Which of P, Q, G, T1 and T2 are needed: 6 electrons in 7 orbitals of Zn(CO)O

Zn(CO)O, bent to 120°. It lies in the xy plane. Bond lengths in Å: C–O3 1.15; Zn–O4 1.61. We keep 6 electrons in 7 localized RHF/def2-SVP orbitals, and freeze the other 46. Filled in the mean field: 1 = π(C–O3), 2 = πz(C–O3), 3 = π(Zn–O4). Empty: 4 = πz*(C–O3), 5 = π*(C–O3), 6 = sp(Zn) − p(O4), 7 = outer p(O3). Outer orbitals lie beyond the valence shells.

H = Σ h_pq E_pq + ½ Σ (pq|rs)(E_pq E_rs − δ_qr E_ps), where E_pq = a_p†a_q + b_p†b_q, and a and b annihilate up and down electrons. Our bounds are for this finite model, defined by these rounded integrals, with h_pq = h_qp, (pq|rs) = (qp|rs) = (rs|pq) and all others zero. Repulsion integrals under 8 were replaced by their mean field. All energies are in millihartree.
h11 = −2810, h22 = −2803, h33 = −1500, h44 = −2144, h55 = −2135, h66 = −1134, h77 = −1166, h13 = −15, h15 = 244, h16 = 44, h17 = 339, h24 = 253, h35 = −72, h36 = 114, h37 = −14, h56 = −44, h57 = −207, h67 = 25
(11|11) = 645, (11|22) = 588, (11|33) = 149, (11|44) = 496, (11|55) = 527, (11|66) = 174, (11|77) = 564, (22|22) = 640, (22|33) = 148, (22|44) = 531, (22|55) = 492, (22|66) = 173, (22|77) = 520, (33|33) = 587, (33|44) = 178, (33|55) = 187, (33|66) = 331, (33|77) = 141, (44|44) = 578, (44|55) = 528, (44|66) = 212, (44|77) = 420, (55|55) = 575, (55|66) = 216, (55|77) = 439, (66|66) = 364, (66|77) = 160, (77|77) = 546
(12|12) = 27, (14|14) = 14, (15|15) = 142, (17|17) = 100, (24|24) = 145, (25|25) = 14, (27|27) = 12, (35|35) = 9, (36|36) = 92, (45|45) = 24, (57|57) = 65
(11|15) = −111, (11|16) = −16, (11|17) = −120, (11|24) = −96, (11|35) = 34, (11|36) = 8, (11|56) = −11, (11|57) = 105, (22|15) = −93, (22|16) = −14, (22|17) = −110, (22|24) = −110, (22|35) = 31, (22|36) = 8, (22|56) = −11, (22|57) = 92, (33|15) = 22, (33|24) = 20, (33|35) = −46, (33|36) = −148, (33|37) = 14, (33|56) = 16, (33|57) = −11, (33|67) = −10, (44|15) = 15, (44|16) = −14, (44|17) = −78, (44|24) = 24, (44|35) = 33, (44|36) = 10, (44|56) = −17, (44|57) = 32, (55|15) = 26, (55|16) = −15, (55|17) = −84, (55|24) = 18, (55|35) = 36, (55|36) = 8, (55|56) = −18, (55|57) = 31, (66|15) = 29, (66|17) = −9, (66|24) = 29, (66|35) = −12, (66|57) = −13, (77|15) = −128, (77|16) = −11, (77|17) = −99, (77|24) = −111, (77|35) = 26, (77|57) = 98
(12|14) = −8, (12|25) = −8, (12|45) = 17, (13|15) = 11, (13|24) = 9, (14|25) = 14, (15|17) = 62, (15|24) = 116, (15|57) = −76, (17|24) = 52, (17|57) = −65, (24|57) = −65, (35|36) = 19, (36|56) = −10

We want the energy E of the lowest singlet to within 0.5. In which order should the standard conditions be added, and which make others redundant? The variational 2-RDM (two-electron reduced density matrix) lower bound, or bootstrap, is a semidefinite program. Its unknowns are the one- and two-body moments (expectation values), and it minimizes ⟨H⟩ under conditions that the true state meets. The moments that it finds, the minimizer, need not be those of any state. They can be taken real, and averaged over spin rotations and the changes of orbitals' signs that leave H unchanged. They obey the sum rules ⟨N⟩ = 6, ⟨E_pq N⟩ = 6⟨E_pq⟩ and ⟨S²⟩ = 0, with ⟨b_p†a_q S₊⟩ = 0 since S₊ = Σ a_p†b_p annihilates a singlet. The usual conditions are ⟨O†O⟩ ≥ 0 for every O that removes two electrons (the P condition), adds two (Q) or moves one (G), and each splits into a singlet and a triplet block by the spin of O. We start with Q alone. We leave aside doublet T2, which is by far the largest block. At each step we try several further conditions, and keep the cheapest that meets the target, or else the cheapest that gains at least half as much as the best.

For orbital 1, say, α1 = a1†a1, β1 = b1†b1, α1′ = 1 − α1, n1 = E11, m1 = 2 − n1, S1 is its spin, and z1, s1 and d1 project on zero, single and double occupation. A configuration lists the number of electrons in each orbital. The upper bound comes from a trial state, here the lowest singlet eigenvector, at −8963.340. Its main configurations, with their weights rounded down, are 2220000 88.9%, 2200020 2.8%, 1121100 2.0%, 2210010 1.7%, 2022000 1.2%, 0220200 1.1%. Numbers are computed in floating point unless they are called proved. Proved bounds are rounded outwards. Unproved energies and gains can be off by 1 in their last digit, as we round them so that they add up. Working uses the printed numbers, an expectation value given without working uses the unrounded moments, and a 0 may be a small number rounded.

Step 1. Q alone gives −13992.937, which leaves a gap of 5029.597. We show a few of the moments, rounded, in units of 10⁻³. We mostly pick ones that differ a lot from the trial state's, or that a test below depends on.
moment | meaning | trial state | minimizer
d7 | outer p(O3) doubly occupied | 1 | −2327
n7 | electrons in outer p(O3) | 5 | −1468
n6n7 | electrons in orbital 6 times electrons in outer p(O3) | 0 | 10805
S6·S7 | spin correlation of orbital 6 and outer p(O3) | 0 | −2173
E71 | an electron from π(C–O3) to outer p(O3) | −28 | 888
E75 | an electron from π*(C–O3) to outer p(O3) | 10 | −974
E75n7 | an electron from π*(C–O3) to outer p(O3), times electrons in outer p(O3) | 1 | −1435
Against the trial state, the minimizer changes the terms of H that move no electrons by −3277.34. Among the others, it saves most on moving an electron from π*(C–O3) to outer p(O3) (−765.68), then an electron from π(C–O3) to outer p(O3) (−483.70), then an electron from π(C–O3) to π*(C–O3) (−317.03).

To find the numbered tests, we scan thousands of simple inequalities at the minimizer, and pick a few that it breaks, favouring short ones with a large estimated gain.

(1) This tests the amplitude for moving an electron from π*(C–O3) to outer p(O3) with the P operators u = a7b7 and v = a5b7.
⟨u†u⟩ = ⟨α7β7⟩ = −2327, which is already impossible
⟨v†v⟩ = ⟨α5β7⟩ = −409, which is already impossible
⟨u†v⟩ = ⟨a7†a5β7⟩ = −718
For O = 2u + v, ⟨O†O⟩ = 4(−2327) + (−409) + 4(−718) = −12589, which is impossible. The trial state gives 7.1.

(2) An odd number of electrons in π*(C–O3), orbital 6 and outer p(O3) leaves a net spin. With Y = n5 + n6 − n7 − 1 and T = S5 + S6 + S7, Y + 2Tz is odd, so its square is at least 1, and averaging over rotations gives 3Y² + 4T² ≥ 3.
⟨Y²⟩ = ⟨1 − n5 − n6 + 3 n7 + 2 d5 + 2 d6 + 2 d7 + 2 n5n6 − 2 n5n7 − 2 n6n7⟩ = 1000 − 1270 − (−1477) + 3(−1468) + 2(380) + 2(−2472) + 2(−2327) + 2(−2249) − 2(−1774) − 2(10805) = −34595
⟨T²⟩ = ⟨¾ s5 + ¾ s6 + ¾ s7 + 2 S5·S6 + 2 S5·S7 + 2 S6·S7⟩ = ¾(510) + ¾(3466) + ¾(3187) + 2(−288) + 2(−103) + 2(−2173) ≈ 244
⟨3Y² + 4T² − 3⟩ = 3(−34595) + 4(244) − 3000 = −105809, which is impossible. The trial state gives 59.

Erdahl's T1 condition is ⟨O†O + OO†⟩ ≥ 0 for any sum O of products of three annihilators. The three-body terms cancel. T2 is like T1, but for products of a creator followed by two annihilators. Doublet or quartet limits O to that spin.
A condition's cost is its number of Lagrange multipliers: one for an equation or inequality, and r(r + 1)/2 for each spin block with r rows, which makes 3724 for P, Q and G. Its least eigenvalue is that of its matrix at the current minimizer, in the moments' units, with a row for each distinct product of operators. Its gain is the rise in the bound when we add it and solve again.
condition | cost | least eigenvalue | gain
singlet P | 406 | −2991 | 3835.970
triplet P | 231 | −1000 | 3629.126
singlet G | 1225 | −11973 | 5000.569
triplet G | 1225 | −5986 | 4166.639
doublet T1 | 6328 | −2995 | 3521.227
quartet T1 | 630 | −1000 | 2788.618
quartet T2 | 10878 | −5986 | 4043.204
We keep triplet P, and the gap falls to 1400.471.

Step 2.
moment | meaning | trial state | minimizer
d6 | orbital 6 doubly occupied | 30 | −974
m3 | holes in π(Zn–O4) | 95 | 36
S4·S7 | spin correlation of πz*(C–O3) and outer p(O3) | 0 | −1831
S5·S6 | spin correlation of π*(C–O3) and orbital 6 | −5 | −1403
E42 | an electron from πz(C–O3) to πz*(C–O3) | 45 | −197
With K = n4 + n5 + n6 + n7 electrons excited, ⟨K(K − 1)⟩/⟨K⟩ would be 1 for double excitations alone. It is 1.01 in the trial state and 1.31 in the minimizer, whose excitations come in larger bunches.

(3) This tests a diagonal element of T1 on π(Zn–O4) and orbital 6, with u = a3a6b6, writing (u,v) for ⟨u†v + vu†⟩.
(u,u) = ⟨α3α6β6 + α3′α6′β6′⟩ = ⟨α3′ − α3′α6 − α3′β6 + α6β6⟩ = 18 − 12 − 8 + (−974) = −976, which is impossible. The trial state gives 1.9.

(4) This tests the amplitude for moving a pair from orbital 6 to outer p(O3) with the P operators u = a6b6 and v = a7b7.
⟨u†u⟩ = ⟨α6β6⟩ = −974, which is already impossible
⟨v†v⟩ = ⟨α7β7⟩ = −952, which is already impossible
⟨u†v⟩ = ⟨a7†b7†b6a6⟩ = −9
For O = 2u + v, ⟨O†O⟩ = 4(−974) + (−952) + 4(−9) = −4884, which is impossible. The trial state gives 121.

condition | cost | least eigenvalue | gain
singlet P | 406 | −998 | 1103.437
singlet G | 1225 | −2687 | 1382.044
triplet G | 1225 | −1774 | 930.715
doublet T1 | 6328 | −995 | 1336.531
quartet T1 | 630 | −15 | 1.796
quartet T2 | 10878 | −1799 | 1281.770
The last addition has cut the gain of quartet T1 from 2788.618 to 1.796. We keep singlet P, and the gap falls to 297.034.

Step 3.
moment | meaning | trial state | minimizer
m3 | holes in π(Zn–O4) | 95 | 1000
n6 | electrons in orbital 6 | 85 | 967
z3 | π(Zn–O4) empty | 37 | 9
m3n6 | holes in π(Zn–O4) times electrons in orbital 6 | 151 | 1918
E51E42 | electrons from π(C–O3) to π*(C–O3) and from πz(C–O3) to πz*(C–O3) | −277 | −1265
⟨K(K − 1)⟩/⟨K⟩ is 1.85, against 1.01 in the trial state.

(5) This tests a diagonal element of T1 on π(Zn–O4) and orbital 6, with u = a3b3a6.
(u,u) = ⟨α3β3α6 + α3′β3′α6′⟩ = ⟨α6 + α3′β3′ − α3′α6 − β3′α6⟩ = 483 + 9 − 481 − 478 = −467, which is impossible. The trial state gives 3.7.

(6) An odd number of electrons in orbital 6 and outer p(O3) leaves a net spin. With Y = 2 m3 − n6 + n7 − 1 and T = S6 − S7, Y + 2Tz is odd, so 3Y² + 4T² ≥ 3.
⟨Y²⟩ = ⟨1 + 3 n6 − n7 + 8 z3 + 2 d6 + 2 d7 − 4 m3n6 + 4 m3n7 − 2 n6n7⟩ = 1000 + 3(967) − 35 + 8(9) + 2(1) + 2(4) − 4(1918) + 4(47) − 2(88) = −3712
⟨T²⟩ = ⟨¾ s6 + ¾ s7 − 2 S6·S7⟩ = ¾(965) + ¾(26) − 2(−14) ≈ 771
⟨3Y² + 4T² − 3⟩ = 3(−3712) + 4(771) − 3000 = −11052, which is impossible. The trial state gives 96.

condition | cost | least eigenvalue | gain
singlet G | 1225 | −1291 | 291.221
triplet G | 1225 | −244 | 28.926
doublet T1 | 6328 | −497 | 254.760
quartet T1 | 630 | −314 | 19.494
quartet T2 | 10878 | −742 | 250.100
The last addition has raised the gain of quartet T1 from 1.796 to 19.494. We keep singlet G, and the gap falls to 5.813.

Step 4. The unit is now 10⁻⁴.
moment | meaning | trial state | minimizer
d7 | outer p(O3) doubly occupied | 9 | 24
m1m3 | holes in π(C–O3) times holes in π(Zn–O4) | 46 | 217
n4n5 | electrons in πz*(C–O3) times electrons in π*(C–O3) | 261 | 449
S2·S5 | spin correlation of πz(C–O3) and π*(C–O3) | 35 | 88
E42² | a pair from πz(C–O3) to πz*(C–O3) | −2268 | −2649
Against the trial state, the minimizer changes the terms of H that move no electrons by +11.34. Among the others, it saves most on moving a pair from πz(C–O3) to πz*(C–O3) (−5.53), then a pair from π(C–O3) to π*(C–O3) (−3.66), then a pair from π(C–O3) to outer p(O3) (−3.34).
⟨K(K − 1)⟩/⟨K⟩ is 1.30, against 1.01 in the trial state.

(7) W = 2 S1·S7 + S5·S7 vanishes unless outer p(O3) has an unpaired electron. If only orbital 1 has one too, W ≥ −3/2, and if only 5 has, W ≥ −¾. If both have, W is ¾ in the quartet and −¾ ± ½√3 in the doublets. So, rounding down, W ≥ −(13/8) s7.
⟨(13/8) s7 + 2 S1·S7 + S5·S7⟩ = (13/8)(13) + 2(−24) + (−12) ≈ −39, which is impossible. The trial state gives 16.3.

(8) This tests the spins and occupations of πz(C–O3), πz*(C–O3) and π*(C–O3) with the T2 operators u = a5†a2a4, v = b5†b2a4 and w = b5†a2b4.
(u,u) = ⟨α2α4α5′ + α2′α4′α5⟩ = ⟨α4 − α2′α4 + α2′α5 − α4α5⟩ = 310 − 307 + 69 − 95 = −23, which is already impossible
(v,v) = ⟨β2α4β5′ + β2′α4′β5⟩ = ⟨α4 − β2′α4 + β2′β5 − α4β5⟩ = 310 − 187 + 69 − 130 = 62
(w,w) = ⟨α2β4β5′ + α2′β4′β5⟩ = ⟨β4 − α2′β4 + α2′β5 − β4β5⟩ = 310 − 187 + 127 − 95 = 155
(u,v) = ⟨a2†b5†b2a5⟩ = −59
(u,w) = ⟨a4†b5†b4a5⟩ = 35
(v,w) = ⟨−a2†b4†b2a4⟩ = −121
For O = 3u + 2v + w, (O,O) = 9(−23) + 4(62) + 155 + 12(−59) + 6(35) + 4(−121) = −786, which is impossible. The trial state gives 73.

condition | cost | least eigenvalue | gain
triplet G | 1225 | −79 | 2.466
doublet T1 | 6328 | −89 | 3.461
quartet T1 | 630 | −27 | 0.761
quartet T2 | 10878 | −102 | 3.792
We keep triplet G, and the gap falls to 3.347.

Step 5. The unit is now 10⁻⁵.
moment | meaning | trial state | minimizer
m1m3 | holes in π(C–O3) times holes in π(Zn–O4) | 462 | 1816
m1n5 | holes in π(C–O3) times electrons in π*(C–O3) | 7819 | 8866
m2n4 | holes in πz(C–O3) times electrons in πz*(C–O3) | 8340 | 9201
S1·S6 | spin correlation of π(C–O3) and orbital 6 | −6 | 190
E41E52 | electrons from π(C–O3) to πz*(C–O3) and from πz(C–O3) to π*(C–O3) | 8278 | 6737
⟨K(K − 1)⟩/⟨K⟩ is 1.17, against 1.01 in the trial state.

(9) X = α2′ + β2′ + β3′ − α4 − β4 takes integer values, so X(X − 1) ≥ 0.
⟨½X(X − 1)⟩ = ⟨α4 + β4 + α2′β2′ + α2′β3′ + β2′β3′ − α2′α4 − β2′α4 − α2′β4 − β2′β4 − β3′α4 − β3′β4 + α4β4⟩ = 2976 + 2976 + 1642 + 323 + 253 − 2906 − 1695 − 1695 − 2906 − 401 − 439 + 1638 = −234, which is impossible. The trial state gives 68.

(10) This tests the amplitude for moving two electrons from πz(C–O3) and πz*(C–O3) to π(C–O3) and π*(C–O3) with the T1 operators u = a1a5a7 and v = a2a4a7.
(u,u) = ⟨α1α5α7 + α1′α5′α7′⟩ = ⟨α1′ − α1′α5 − α1′α7 + α5α7⟩ = 2988 − 2735 − 290 + 38 = 1
(v,v) = ⟨α2α4α7 + α2′α4′α7′⟩ = ⟨α2′ − α2′α4 − α2′α7 + α4α7⟩ = 2963 − 2906 − 126 + 145 = 76
(u,v) = ⟨a1†a5†a4a2⟩ = −75
For O = u + v, (O,O) = 1 + 76 + 2(−75) = −73, which is impossible. The trial state gives 18.2.

condition | cost | least eigenvalue | gain
doublet T1 | 6328 | −295 | 1.240
quartet T1 | 630 | −147 | 0.307
quartet T2 | 10878 | −338 | 1.333
We keep doublet T1, and the gap falls to 2.107.

We stop here, at our limit of five steps.

The bound falls short of the target.

T2′ extends T2 by letting each of its two squares add its own single annihilators, on any of the same orbitals, to O.
We are left with singlet Q, triplet Q, triplet P, singlet P, singlet G, triplet G and doublet T1, which cost 10052 and leave 2.107. For comparison, P, Q and G leave 3.347, and all nine blocks leave 1.704. Adding all of T2′ to those, at a cost of 74781, would leave 0.222.

For the conditions that we kept, the Lagrange multipliers write H as a constant plus terms with nonnegative expectation values (a sum-of-squares certificate, too long to print). Rounding them and the trial state, checking in exact arithmetic and rounding the result outwards proves −8965.448 ≤ E ≤ −8963.339.
Evaluating the certificate in the trial state shows where the remaining gap is, rounded so as to add up: 0.064 in singlet Q, 0.068 in triplet P, 0.130 in singlet P, 1.310 in singlet G, 0.116 in triplet G and 0.419 in doublet T1. The other condition has under 0.001.